The two lowest ¹S levels of Be²⁺, with all forces screened at κ = 0.8

Two electrons move in continuous space around a fixed nucleus of charge 4. In atomic units,
H = p₁²/2 + p₂²/2 − 4exp(−0.8r₁)/r₁ − 4exp(−0.8r₂)/r₂ + exp(−0.8r₁₂)/r₁₂.
The ¹S sector has L = 0, even parity and symmetry in the positions of 1 and 2. Its continuum starts at E∞, the screened 1s energy of Be³⁺. Enclose its lowest levels E₁ ≤ E₂, relative to the binding energies Bₖ = E∞ − Eₖ, taking the bound on E₃ from a homotopy.

Bounds and the final ranges are rounded outwards (lower ends down, upper ends up). Gaps and shortfalls come from the printed numbers, unless stated otherwise.

The start. Dropping exp(−0.8r₁₂)/r₁₂ leaves H(0), two electrons in −4exp(−0.8r)/r. Counting nodes in interval arithmetic gives −5.22893619 ≤ E∞ ≤ −5.22893618. Every other orbital lies above −0.20, and twice that exceeds E∞, so below E∞ one electron stays in 1s. Screening raises a level by between 0 and 3.2:
orbital | Coulomb | screened ≥ | Coulomb + 3.2
1s | −8.00000 | −5.22894 | −4.80000
2s | −2.00000 | −0.19373 | 1.20000
There is no 3s level below −0.0009.
Adding E∞, the lowest ¹S levels of H(0) are at least −10.45788 (1s²), −5.42267 (1s2s) and −5.22984 (all the rest).

The homotopy. H(t) = H(0) + t exp(−0.8r₁₂)/r₁₂ increases with t, so E₃ ≥ −5.22984, which is H(0)'s bound, holds at t = 1 too, with no intermediate step.

Temple and Lehmann. Take the bound on E₃ as ρ = −5.22984. No level lies between E₂ and ρ, so (H − E₂)(H + 5.22984) ≥ 0. Any ψ with ⟨H⟩ < −5.22984 and variance σ² then gives E₂ ≥ ⟨H⟩ − σ²/(−5.22984 − ⟨H⟩). Temple's bound uses the second Rayleigh–Ritz function, and Lehmann's the function that maximizes the right-hand side, among
ψ = P(Ω) exp(−4r₁ − 0.89r₂) + P(Ω − 2) exp(−6r₁ − 6r₂) + (1 ↔ 2),
where each P(n) is any polynomial of degree n in r₁, r₂, r₁₂ (absent for n < 0). The table gives the Ritz upper bound, that function's variance, the two lower bounds, and the gap from Lehmann to Ritz.
Ω | terms | Ritz | σ² | Temple | Lehmann | gap/B₂ | seconds
1 | 4 | −5.23319 | 0.265 | −85 | −8.9 | 130 | 0.04
2 | 11 | −5.24132 | 0.221 | −25 | −8.4 | 110 | 0.09
3 | 23 | −5.25612 | 0.02558 | −6.23 | −5.73 | 17 | 0.2
4 | 42 | −5.256637 | 0.00920 | −5.60 | −5.314 | 2.0 | 0.3
5 | 69 | −5.257036 | 0.00116 | −5.300 | −5.2651 | 0.29 | 1
6 | 106 | −5.257093 | 4.99e-4 | −5.276 | −5.2581 | 0.036 | 2
7 | 154 | −5.257114 | 1.27e-4 | −5.2618 | −5.25737 | 0.0091 | 3
Interval arithmetic certifies −5.25737 ≤ E₂ ≤ −5.257114, and the upper bound gives the scale B₂ ≈ 0.02818.

Uncertified moments of three trial functions for E₂, where a cusp is the mean logarithmic slope of ψ at contact:
function | Ritz, Ω = 2 | Lehmann, Ω = 2 | Ritz, Ω = 7
⟨r₁⟩ = ⟨r₂⟩ | 1.764 | 1.796 | 2.139
⟨r₁₂⟩ | 3.169 | 3.232 | 3.915
⟨1/r₁₂⟩ | 0.4035 | 0.3747 | 0.3724
cusp in r₁ (Kato's value: −4) | −3.999 | −3.986 | −4.001
cusp in r₁₂ (Kato's value: 0.5) | 0.0502 | 0.0712 | 0.489

Level 1. The lower bound on E₂, rounded down, now serves as ρ = −5.26, with
ψ = P(Ω) exp(−4r₁ − 4r₂) + P(Ω − 2) exp(−8.8r₁ − 8.8r₂) + (1 ↔ 2).
Ω | terms | Ritz | σ² | Temple | Lehmann | gap/B₁ | seconds
0 | 1 | −8.5 | 4.94 | −10.1 | −10.1 | 0.44 | 0.02
1 | 3 | −8.79 | 1.31 | −9.17 | −8.94 | 0.042 | 0.03
2 | 8 | −8.824 | 0.0927 | −8.851 | −8.835 | 0.0031 | 0.08
3 | 16 | −8.8250 | 0.0173 | −8.8299 | −8.8277 | 7.5e-4 | 0.2
5 | 47 | −8.825122 | 4.99e-4 | −8.82527 | −8.825205 | 2.3e-5 | 0.7
7 | 104 | −8.8251241 | 1.72e-5 | −8.8251290 | −8.8251268 | 7.5e-7 | 2
So −8.8251268 ≤ E₁ ≤ −8.8251241, and the upper bound gives the scale B₁ ≈ 3.596.

A certificate of 8 terms:
ψ = (1 + r₂ − 0.96r₁r₂ + 1.2r₂r₁₂ − 0.21r₁₂²) exp(−4r₁ − 4r₂) + (0.71r₁₂ − 51r₁r₂² + 21r₁r₂r₁₂) exp(−8.8r₁ − 8.8r₂) + (1 ↔ 2)
has ⟨H⟩ ≈ −8.8192 and σ² ≈ 0.150. Subtracting 0.150/3.5592 gives E₁ ≥ −8.862, which is 0.010 B₁ short of the upper bound. Refitting without each term in turn, with unrounded coefficients, multiplies the shortfall by 90, 6.1, 5.7, 4.1, 1.7, 3.2, 1.9, 1.8.

What mattered for E₁. With the space at Ω = 5 restricted in one way at a time, the unrounded bounds lie this far from the unrounded Ritz value at Ω = 7, in units of B₁:
restriction | terms | Ritz above | Lehmann below
full space | 47 | 4.0e-7 | 2.2e-5
without exp(−8.8r₁ − 8.8r₂) | 34 | 2.2e-6 | 1.2e-4
no r₁₂ in P | 18 | 0.0073 | 0.12
even powers of r₁₂ in P | 28 | 0.0011 | 0.074
P linear in r₁₂ | 31 | 1.7e-4 | 0.0065
P quadratic in r₁₂ | 39 | 6.6e-6 | 4.0e-4

What follows. One unit of energy is about 27.211 eV, and the approximate values come from the lower ends. The last 2 columns show how far each lower bound falls short of the best upper one, divided by that level's scale.
k | Bₖ | ≈ Bₖ in eV | H(0) | Lehmann
1 | 3.5961879 to 3.5961907 | 97.9 | 0.45 | 7.5e-7
2 | 0.028177 to 0.028434 | 0.767 | 5.9 | 0.0091
Any third ¹S level is bound by at most 0.00091.